Order of two Bloch levels at X in a tetragonal lattice with space group P4₁22

A particle in the infinite continuum has H = −∇² + V, with

V = 0.6 C₁ + 0.4 C₂
C₁ = sin x sin z − sin y cos z
C₂ = sin 2x sin z − sin 2y cos z

The coordinates are the phases bᵢ·r of the cell's reciprocal basis, so ∇² = ∂x² + ∂y² + 0.75∂z², with energies in units of ħ²b₁²/2m. Reciprocal vectors G = (h, j, l) have integer entries, and |G|² = h² + j² + 0.75l².

At Bloch vector k = (1/2, 0, 0), sector A is odd under (x, y, z) → (−x, −y, z + π) and (−x, y, −z). Sector B is even under (−x, −y, z + π) and (−x, y, −z). Bound their lowest levels, E_A and E_B, and Δ = E_B − E_A.

Bounds are rounded outwards (lower ones down, upper ones up). Percentages and bounds on Δ come from the printed numbers.

Term by term V ≥ −(0.6×2 + 0.4×2) = −2, and subdividing the cell proves V ≥ v = −1.23.

Sector A has symmetrized waves of kinetic energy 0.25, 1, 1.25, …, of which 13 are needed.

function | kinetic energy t | mean square
f₁ = sin(x/2) | 0.25 | 1/2
f₂ = cos(x/2) sin z | 1 | 1/4
f₃ = sin(x/2) sin y cos z | 2 | 1/8
f₄ = sin(3x/2) | 2.25 | 1/2
f₅ = cos(3x/2) sin z | 3 | 1/4
f₆ = sin(x/2) cos 2z | 3.25 | 1/4
f₇ = cos(x/2) sin y sin 2z | 4.25 | 1/8
f₈ = sin(x/2) sin 2y cos z | 5 | 1/8
f₉ = sin(3x/2) cos 2z | 5.25 | 1/4
f₁₀ = sin(5x/2) | 6.25 | 1/2
f₁₁ = cos(5x/2) sin z | 7 | 1/4
f₁₂ = cos(x/2) sin 2y sin 2z | 7.25 | 1/8
f₁₃ = sin(5x/2) cos 2z | 9.25 | 1/4

C₁f₁ = (1/2) f₂ − f₃ − (1/2) f₅
C₂f₁ = (1/2) f₅ − f₈ − (1/2) f₁₁
Vf₁ = 0.3 f₂ − 0.6 f₃ − 0.1 f₅ − 0.4 f₈ − 0.2 f₁₁
C₁f₂ = (1/4) f₁ + (1/4) f₄ − (1/4) f₆ − (1/2) f₇ − (1/4) f₉
C₂f₂ = (1/4) f₄ − (1/4) f₉ + (1/4) f₁₀ − (1/2) f₁₂ − (1/4) f₁₃
Vf₂ = 0.15 f₁ + 0.25 f₄ − 0.15 f₆ − 0.3 f₇ − 0.25 f₉ + 0.1 f₁₀ − 0.2 f₁₂ − 0.1 f₁₃

So f₁ has energy θ = 0.25, and squared couplings (after normalization) w₂ = 0.3²/2 = 0.045, w₃ = 0.6²/4 = 0.09, w₅ = 0.1²/2 = 0.005, w₈ = 0.4²/4 = 0.04 and w₁₁ = 0.2²/2 = 0.02. Orthogonal to f₁ and f₂, H ≥ t + v ≥ 1.25 − 1.23 = 0.02. So E = 0.019 is a lower bound if the Schur complement of H − E on f₁ and f₂ is nonnegative. Each other function lowers that by at most the product of its couplings over t + v − E, which leaves 1/2 × [[a, b], [b, c]], with
a = 0.231 − 0.09/0.751 − 0.005/1.751 − 0.04/3.751 − 0.02/5.751 ≥ 0.0941
c = 0.4905 − 0.0625/1.001 − 0.01125/2.001 − 0.0225/3.001 − 0.03125/4.001 − 0.01/5.001 − 0.01/6.001 − 0.005/8.001 ≥ 0.4028
b = 0.15
As a > 0 and ac ≥ b², E_A ≥ 0.019. From above, f₁ + u f₂ has energy (0.25 + 0.3 u + 0.5 u²)/(1 + 0.5 u²), and u = −0.37 gives E_A ≤ 0.195.

Sector B starts at t = 0.25, 1, 1.25, …, of which 13 are needed.

function | t | mean square
g₁ = cos(x/2) | 0.25 | 1/2
g₂ = sin(x/2) sin z | 1 | 1/4
g₃ = cos(x/2) sin y cos z | 2 | 1/8
g₄ = cos(3x/2) | 2.25 | 1/2
g₅ = sin(3x/2) sin z | 3 | 1/4
g₆ = cos(x/2) cos 2z | 3.25 | 1/4
g₇ = sin(x/2) sin y sin 2z | 4.25 | 1/8
g₈ = cos(x/2) sin 2y cos z | 5 | 1/8
g₉ = cos(3x/2) cos 2z | 5.25 | 1/4
g₁₀ = cos(5x/2) | 6.25 | 1/2
g₁₁ = sin(5x/2) sin z | 7 | 1/4
g₁₂ = sin(x/2) sin 2y sin 2z | 7.25 | 1/8
g₁₃ = cos(5x/2) cos 2z | 9.25 | 1/4

C₁g₁ = (1/2) g₂ − g₃ + (1/2) g₅
C₂g₁ = (1/2) g₅ − g₈ + (1/2) g₁₁
Vg₁ = 0.3 g₂ − 0.6 g₃ + 0.5 g₅ − 0.4 g₈ + 0.2 g₁₁
C₁g₂ = (1/4) g₁ − (1/4) g₄ − (1/4) g₆ − (1/2) g₇ + (1/4) g₉
C₂g₂ = (1/4) g₄ − (1/4) g₉ − (1/4) g₁₀ − (1/2) g₁₂ + (1/4) g₁₃
Vg₂ = 0.15 g₁ − 0.05 g₄ − 0.15 g₆ − 0.3 g₇ + 0.05 g₉ − 0.1 g₁₀ − 0.2 g₁₂ + 0.1 g₁₃

Here θ = 0.25, and w₂ = 0.3²/2 = 0.045, w₃ = 0.6²/4 = 0.09, w₅ = 0.5²/2 = 0.125, w₈ = 0.4²/4 = 0.04 and w₁₁ = 0.2²/2 = 0.02. Keeping g₁ and g₂, with E = 0.001 below 1.25 − 1.23:
a = 0.249 − 0.09/0.769 − 0.125/1.769 − 0.04/3.769 − 0.02/5.769 ≥ 0.0472
c = 0.4995 − 0.0025/1.019 − 0.01125/2.019 − 0.0225/3.019 − 0.00125/4.019 − 0.01/5.019 − 0.01/6.019 − 0.005/8.019 ≥ 0.4794
b = 0.15
As a > 0 and ac ≥ b², E_B ≥ 0.001. From above, g₁ + u g₂ has energy (0.25 + 0.3 u + 0.5 u²)/(1 + 0.5 u²), and u = −0.37 gives E_B ≤ 0.195.

So far −0.194 ≤ Δ ≤ 0.176, which leaves the order open. Now let P project on a sector's n functions of least kinetic energy, listed above or not. Ritz's upper bound ignores the rest. Schur's lower bound keeps the couplings to them, but lowers V to −1.23 among them. Aronszajn's lowers W = V + 1.23 ≥ 0 to WP(PWP)⁻¹PW, and also bounds the second level, which Temple's inequality needs.

sector | n | Ritz (upper) | Schur | Aronszajn | Temple | (upper − best lower)/splitting | time
A | 1 | 0.25 | −0.33 | −0.29 | no bound | 1566% | 5 ms
A | 3 | 0.20 | 0.04 | 0.06 | −0.14 | 406% | 4 ms
A | 7 | 0.143 | 0.124 | 0.124 | 0.043 | 55% | 5 ms
A | 16 | 0.1331 | 0.1274 | 0.1275 | 0.0936 | 16% | 6 ms
A | 37 | 0.12850 | 0.12836 | 0.12836 | 0.12678 | 0.41% | 9 ms
A | 85 | 0.1283807 | 0.1283781 | 0.1283781 | 0.1283220 | 0.0075% | 21 ms
A | 190 | 0.12837831 | 0.12837830 | 0.12837830 | 0.12837815 | 2.9×10⁻⁵% | 75 ms
B | 1 | 0.25 | −0.34 | −0.29 | no bound | 1566% | 4 ms
B | 3 | 0.20 | −0.01 | 0.02 | −0.32 | 522% | 5 ms
B | 7 | 0.109 | 0.089 | 0.090 | 0.022 | 55% | 5 ms
B | 16 | 0.0986 | 0.0929 | 0.0930 | 0.0634 | 16% | 6 ms
B | 37 | 0.09404 | 0.09387 | 0.09387 | 0.09215 | 0.49% | 9 ms
B | 85 | 0.0938923 | 0.0938893 | 0.0938894 | 0.0938355 | 0.0084% | 21 ms
B | 190 | 0.09388958 | 0.09388957 | 0.09388957 | 0.09388932 | 2.9×10⁻⁵% | 77 ms

Hence −0.03448874 ≤ Δ ≤ −0.03448872, and B is lower. Among all the levels at this k (uncertified), E_A is band 2 and E_B is band 1.

First-order perturbation theory gives Δ = 0, missing the splitting. Second order gives 0.25 − 0.045/0.75 − 0.09/1.75 − 0.005/2.75 − 0.04/4.75 − 0.02/6.75 ≈ 0.12537 for A, which is provably too low, by about 8.7% of |Δ|. For B it gives 0.25 − 0.045/0.75 − 0.09/1.75 − 0.125/2.75 − 0.04/4.75 − 0.02/6.75 ≈ 0.08173, which is provably too low, by about 35% of |Δ|.

Against E_A ≈ 0.12838, at n = 7 the Ritz value, 0.14290, is 0.01452 too high and the Schur bound, 0.12416, is 0.00422 too low. The omitted part of the state has mean kinetic energy 5.3 and mean potential −0.1 (uncertified), where the bound assumes −1.23. Giving every omitted function the least of their kinetic energies, 3.25, makes the Schur bound 0.10281, which multiplies its error by 6.1. Using the floor −2 instead makes the Schur bound 0.11934, which multiplies its error by 2.1.